Is there a bond in the 11mφ state of CH⁶⁺?

An electron in ℝ³ has H = −½Δ − 6/r_A − 1/r_B in atomic units, with A and B fixed R apart. In ξ = (r_A+r_B)/R and η = (r_B−r_A)/R, the level that becomes 11m in the united atom, 11mφ, has axial angular momentum m = 3, one node in ξ and 6 nodes in η. With its energy E(R), does W = E + 6/R have a well, or dip under its limit at infinite R?

Bounds are rounded outwards (lower ones down, upper ones up), with distances after "good to" rounded up. The percentage and the limit on t come from the printed numbers, and are rounded down.

The levels 5fφ, 6gφ, … differ only in η nodes and never cross. At large R the first 6 go to A's n = 5 to 10, so 11mφ ends at −18/121 on A, with n = 11 and parabolic numbers n₁ = 1, n₂ = 6. There W ≈ −18/121 + 5/R − 55/(4R²) − 605/(12R³) (uncertified), which repels at long range through the charges 1 and 5 of the fragments.

With E = −2p²/R², 2r_Ar_B(H−E) is the sum of X = −∂(ξ²−1)∂ + 9/(ξ²−1) + p²(ξ²−1) − 7Rξ on ξ > 1 and Y = −∂(1−η²)∂ + 9/(1−η²) + p²(1−η²) − 5Rη on |η| < 1. X's second eigenvalue α and Y's seventh β grow with p and cancel at the level, so 11mφ lies above a trial energy exactly when α + β > 0 there. On Laguerre and Legendre series, X and Y are diagonal plus a sum of squares. Dropping the squares beyond a cut gives exact floors under α and β, and zeroing the coefficients beyond it gives ceilings. At R = 23, cuts at N Laguerre and L Legendre terms give:
N | L | W ≥ | W ≤ | above −18/121?
3 | 8 | −0.071 | 0.119 | yes
3 | 10 | −0.031 | 0.087 | yes
4 | 12 | 0.035 | 0.063 | yes
5 | 14 | 0.051 | 0.057 | yes
5 | 16 | 0.055 | 0.057 | yes

By the virial theorem the product RE falls as R grows, with slope −⟨−½Δ⟩. So a floor under E at R keeps W ≥ −18/121 inwards as far as (RE + 6)/(−18/121). From R = 150:
E(150) ≥ −0.157, so RW ≥ 150×(−0.157) + 6 = −17.55, good to 118.
E(118) ≥ −0.159, so RW ≥ 118×(−0.159) + 6 = −12.762, good to 86.
E(86) ≥ −0.163, so RW ≥ 86×(−0.163) + 6 = −8.018, good to 54.
E(54) ≥ −0.172, so RW ≥ 54×(−0.172) + 6 = −3.288, good to 23.
E(23) ≥ −0.205, so RW ≥ 23×(−0.205) + 6 = 1.285, which isn't negative.
These 5 steps (60 ms) prove W ≥ −18/121 for all R ≤ 150. They exclude neither a well above −18/121 nor one beyond 150. The 5/R alone would allow steps of 5/(18/121) ≈ 33.6; the first is 32, and the shortest but the last 31.

At R = 23, E ≤ −0.2046 lies at least 0.0558 under −18/121, which is at least 21.3% of the repulsion 6/23. Multiplying both charges by t and dividing R by t multiplies E by t² and the repulsion by t³, so 11mφ would dip under its limit for t < 0.213.